Proving Temple's hypothesis for ¹A₁g, ³Eu and ¹Eu in HeH₄⁴⁺ (centred square, R = 2 bohr)

Two electrons move in the continuum around fixed nuclei: H(1), H(2), H(3) and H(4) go round a square, at a distance R from He at its centre, where R = 2. In atomic units Ĥ = h₁ + h₂ + 1/r₁₂, with h = −∇²/2 − 2/r_He − 1/r_H(1) − 1/r_H(2) − 1/r_H(3) − 1/r_H(4). Energies omit the nuclear repulsion, 4·2/2 + 4·1/2.828 + 2·1/4 ≈ 5.914. The point group is D4h, with He at (0, 0, 0) and H(1) at (2.00, 0, 0) and the others placed by symmetry. In each of the sectors ¹A₁g (totally symmetric), ³Eu (transforming like x) and ¹Eu, the levels are E₀ ≤ E₁ ≤ …, with each multiplet counted once. How much repulsion must a bound on E₁ keep for Temple's inequality to bound E₀?

Bounds are rounded outwards (lower ones and ρ down, upper ones up). Gaps and widths come from the printed numbers, and the gaps are rounded up.

For a normalized ψ of K symmetrized correlated Gaussians, λ = ⟨Ĥ⟩ is an upper bound and r = (Ĥ − λ)ψ is the residual. If λ < ρ ≤ E₁, then (Ĥ − E₀)(Ĥ − ρ) ≥ 0, which gives Temple's E₀ ≥ λ − ‖r‖²/(ρ − λ). Even with half its kinetic energy, h is certified to stay above −6.8. So with T the electrons' kinetic energy and any s > 0, Ĥ + c ≥ (T + s)/2 for c = 13.6 + s/2. Dividing the product by Ĥ + c discounts the residual's short wavelengths, and gives the weighted bound E₀ ≥ λ − μ(ρ + c)/(ρ − λ) for a certified μ ≥ 2⟨r|(T + s)⁻¹|r⟩. Both norms are rounded up far enough to cover the rounding of λ.

The states of h below −0.84 are counted by the eigenvalues above 1 of its Birman–Schwinger kernel. Expanding that in 1925 Sturmians, with a bound on the rest, shows that eigenvalue number 29 is at most 0.986, so there are only 28: 5×a₁g + 5×eu + 3×a₂u + 2×b₁g + 2×b₂g + 2×eg + b₂u + b₁u. Gaussian orbitals |i⟩ approximate those, and a₂u + 2×a₁g + eu + b₂g + eg more, marked °, allow for correlation. Bounds on their residuals prove h ≥ Σ eᵢ|i⟩⟨i| − 0.84(1 − P), where P projects on all 36. These are the main ones used below, with their radius about the centre of charge, their mean inverse distance from each kind of centre (which shows where they sit) and their e:

orbital | √⟨r²⟩ | ⟨1/r_He⟩ | ⟨1/r_H(1)⟩ | e
1a₁g | 0.867 | 2.00 | 0.50 | −4.008
1eu | 1.91 | 0.64 | 0.56 | −2.512
2a₁g | 2.16 | 0.78 | 0.54 | −2.317
3a₁g | 2.6 | 0.48 | 0.38 | −1.496
2eu | 3.0 | 0.52 | 0.41 | −1.409
3eu | 3.2 | 0.36 | 0.40 | −1.258
4a₁g | 3.8 | 0.44 | 0.31 | −1.240
4eu | 3.7 | 0.32 | 0.30 | −1.022
5eu | 5.2 | 0.30 | 0.25 | −0.866
6a₁g° | 2.6 | 1.88 | 0.43 | −0.672
6eu° | 3.4 | 0.68 | 0.54 | −0.533

Without repulsion a configuration has its bare energy, the sum of its e. A state with an electron outside P is only known to lie above −4.008 − 0.84 = −4.848, a ceiling on every bound from these orbitals. Bazley's projection restores part of the repulsion: by Cauchy–Schwarz, 1/r₁₂ is at least the operator that is (Q r₁₂ Q)⁻¹ on a set Q of configurations and 0 elsewhere, so that replacement lowers every level. A bound is set either by an eigenvalue of the matrix inside Q or by something left outside. Q starts from the lowest two configurations. Each later step adds the lowest one outside if that holds the bound down, and otherwise the one that gains most at that step. The first few give a certificate: with their bare energies D on a diagonal and a rounded matrix M ≥ Q r₁₂ Q, completing squares in D + M⁻¹ − x leaves as many negative ones as there are eigenvalues below x. That is done with the exact M⁻¹ and shown rounded, without terms under 0.0005, and rounding M and x can leave it a little below the table's row for the same configurations. The conclusions use each table's last row, and not these short certificates. Each table also shows how far below λ the two bounds on E₀ fall with that ρ, rounded up.

¹A₁g has 7·8/2 (a₁g⊗a₁g) + 6·7/2 (eu⊗eu) + 4·5/2 (a₂u⊗a₂u) + 2·3/2 (b₁g⊗b₁g) + 3·4/2 (b₂g⊗b₂g) + 3·4/2 (eg⊗eg) + 1·2/2 (b₂u⊗b₂u) + 1·2/2 (b₁u⊗b₁u) = 76 configurations. With K = 128 (48 s), λ = −6.9145556, ‖r‖² = 0.0902, s = 2, c = 14.6 and μ = 2.44×10⁻⁶.

added to Q | its bare energy | ρ set by | ρ | ρ − λ | Temple gap | weighted gap
nothing |  | 1a₁g 2a₁g | −6.325 | 0.5895556 | 0.153 | 0.0000343
(1a₁g)² | −4.008 − 4.008 = −8.016 | 1a₁g 2a₁g | −6.325 | 0.5895556 | 0.153 | 0.0000343
1a₁g 2a₁g | −4.008 − 2.317 = −6.325 | Q's matrix | −5.796 | 1.1185556 | 0.0807 | 0.0000193
1a₁g 4a₁g | −4.008 − 1.240 = −5.248 | Q's matrix | −5.776 | 1.1385556 | 0.0793 | 0.0000190
1a₁g 6a₁g° | −4.008 − 0.672 = −4.680 | Q's matrix | −5.748 | 1.1665556 | 0.0774 | 0.0000186
(1eu)² | −2.512 − 2.512 = −5.024 | Q's matrix | −5.738 | 1.1765556 | 0.0767 | 0.0000184
(2a₁g)² | −2.317 − 2.317 = −4.634 | Q's matrix | −5.735 | 1.1795556 | 0.0765 | 0.0000184
all 76 |  | Q's matrix | −5.714 | 1.2005556 | 0.0752 | 0.0000181

Dropping the repulsion already gives ρ > λ. For the first three, with x = −5.777:

rows of M | rows of M⁻¹, to four decimals | diagonal of D + M⁻¹ − x
1.098  −0.392  −0.115 | 0.9875  0.1975  0.0600 | −1.2515
−0.392  2.126  −0.547 | 0.1975  0.5285  0.0844 | −0.0195
−0.115  −0.547  3.694 | 0.0600  0.0844  0.2851 | 0.8141

The quadratic form is about −1.251(v₁ − 0.158v₂ − 0.048v₃)² + 0.817(v₃ + 0.115v₂)² + 0.0009v₂². Outside Q nothing is below 1a₁g 3a₁g at −5.504, so E₁ ≥ −5.777, against the table's −5.776.

³Eu has 7·6 (a₁g⊗eu) + 6·2 (eu⊗b₁g) + 6·3 (eu⊗b₂g) + 4·3 (a₂u⊗eg) + 3·1 (eg⊗b₂u) + 3·1 (eg⊗b₁u) = 90 configurations. With K = 256 (92 s), λ = −5.9842568, ‖r‖² = 0.0430, s = 5, c = 16.1 and μ = 2.30×10⁻⁶.

added to Q | its bare energy | ρ set by | ρ | ρ − λ | Temple gap | weighted gap
nothing |  | 1a₁g 2eu | −5.417 | 0.5672568 | 0.0759 | 0.0000434
1a₁g 1eu | −4.008 − 2.512 = −6.520 | 1a₁g 2eu | −5.417 | 0.5672568 | 0.0759 | 0.0000434
1a₁g 2eu | −4.008 − 1.409 = −5.417 | 1a₁g 3eu | −5.266 | 0.7182568 | 0.0599 | 0.0000347
1a₁g 3eu | −4.008 − 1.258 = −5.266 | Q's matrix | −5.053 | 0.9312568 | 0.0462 | 0.0000273
1a₁g 5eu | −4.008 − 0.866 = −4.874 | Q's matrix | −5.043 | 0.9412568 | 0.0457 | 0.0000271
1a₁g 6eu° | −4.008 − 0.533 = −4.541 | Q's matrix | −5.038 | 0.9462568 | 0.0455 | 0.0000269
1eu 4a₁g | −2.512 − 1.240 = −3.752 | Q's matrix | −5.036 | 0.9482568 | 0.0454 | 0.0000269
all 90 |  | Q's matrix | −5.029 | 0.9552568 | 0.0451 | 0.0000267

Dropping the repulsion already gives ρ > λ. For the first three, with x = −5.054:

rows of M | rows of M⁻¹, to four decimals | diagonal of D + M⁻¹ − x
2.08  −0.46  0.11 | 0.4988  0.0792  −0.0103 | −0.9672
−0.46  2.86  −0.28 | 0.0792  0.3653  0.0296 | 0.0023
0.11  −0.28  3.16 | −0.0103  0.0296  0.3194 | 0.1074

The quadratic form is about −0.967(v₁ − 0.082v₂ + 0.011v₃)² + 0.108(v₃ + 0.267v₂)² + 0.0011v₂². Outside Q nothing is below 1a₁g 4eu at −5.030, so E₁ ≥ −5.054, against the table's −5.053.

¹Eu has 7·6 (a₁g⊗eu) + 6·2 (eu⊗b₁g) + 6·3 (eu⊗b₂g) + 4·3 (a₂u⊗eg) + 3·1 (eg⊗b₂u) + 3·1 (eg⊗b₁u) = 90 configurations. With K = 256 (90 s), λ = −5.9026907, ‖r‖² = 0.0500, s = 5, c = 16.1 and μ = 2.37×10⁻⁶.

added to Q | its bare energy | ρ set by | ρ | ρ − λ | Temple gap | weighted gap
nothing |  | 1a₁g 2eu | −5.417 | 0.4856907 | 0.103 | 0.0000522
1a₁g 1eu | −4.008 − 2.512 = −6.520 | 1a₁g 2eu | −5.417 | 0.4856907 | 0.103 | 0.0000522
1a₁g 2eu | −4.008 − 1.409 = −5.417 | 1a₁g 3eu | −5.266 | 0.6366907 | 0.0786 | 0.0000404
1a₁g 3eu | −4.008 − 1.258 = −5.266 | 1a₁g 4eu | −5.030 | 0.8726907 | 0.0573 | 0.0000301
1a₁g 4eu | −4.008 − 1.022 = −5.030 | Q's matrix | −5.027 | 0.8756907 | 0.0571 | 0.0000300
1a₁g 5eu | −4.008 − 0.866 = −4.874 | Q's matrix | −5.015 | 0.8876907 | 0.0564 | 0.0000296
1a₁g 6eu° | −4.008 − 0.533 = −4.541 | Q's matrix | −5.008 | 0.8946907 | 0.0559 | 0.0000294
all 90 |  | Q's matrix | −5.000 | 0.9026907 | 0.0554 | 0.0000292

Dropping the repulsion already gives ρ > λ. For the first three, with x = −5.028:

rows of M | rows of M⁻¹, to four decimals | diagonal of D + M⁻¹ − x
1.850  −0.574  0.116 | 0.5777  0.1177  −0.0108 | −0.9143
−0.574  2.792  −0.281 | 0.1177  0.3854  0.0301 | −0.0036
0.116  −0.281  3.148 | −0.0108  0.0301  0.3207 | 0.0827

The quadratic form is about −0.914(v₁ − 0.129v₂ + 0.012v₃)² + 0.0829(v₃ + 0.346v₂)² + 0.0016v₂². Outside Q nothing is below 1a₁g 4eu at −5.030, so E₁ ≥ −5.03.

Below, E₀ is enclosed by λ and the smallest gap. Separate Ritz calculations bound E₁ from above. The width of E₀'s enclosure is given relative to the ionization energy (the ion's ground energy, from a separate trial function, less this level's upper bound: −4.005 + 6.914 = 2.909 for ¹A₁g, −4.005 + 5.984 = 1.979 for ³Eu, −4.005 + 5.902 = 1.897 for ¹Eu).

sector | leading configurations of E₀ → E₁ (uncertified) | E₀ | width | E₁ | E₁ − E₀
¹A₁g | (1a₁g)² (93%) → 1a₁g 2a₁g (87%) | [−6.9145737, −6.9145556] | 0.00062% | [−5.714, −5.659] | [1.200, 1.256]
³Eu | 1a₁g 1eu (98%) → 1a₁g 2eu (82%) | [−5.9842835, −5.9842568] | 0.0013% | [−5.029, −5.007] | [0.955, 0.978]
¹Eu | 1a₁g 1eu (95%) → 1a₁g 2eu (65%) | [−5.9027199, −5.9026907] | 0.0015% | [−5, −4.959] | [0.902, 0.944]

The second Ritz value of ψ's Gaussians, −5.654 in ¹A₁g and −5.003 in ³Eu, is above E₁ and would be a false ρ. The lowest triplet is ³Eu, as the same methods give ³A₁g ≥ −5.842, ³B₁g ≥ −5.635, ³A₂u ≥ −5.569 and at least −5.214 in every other sector.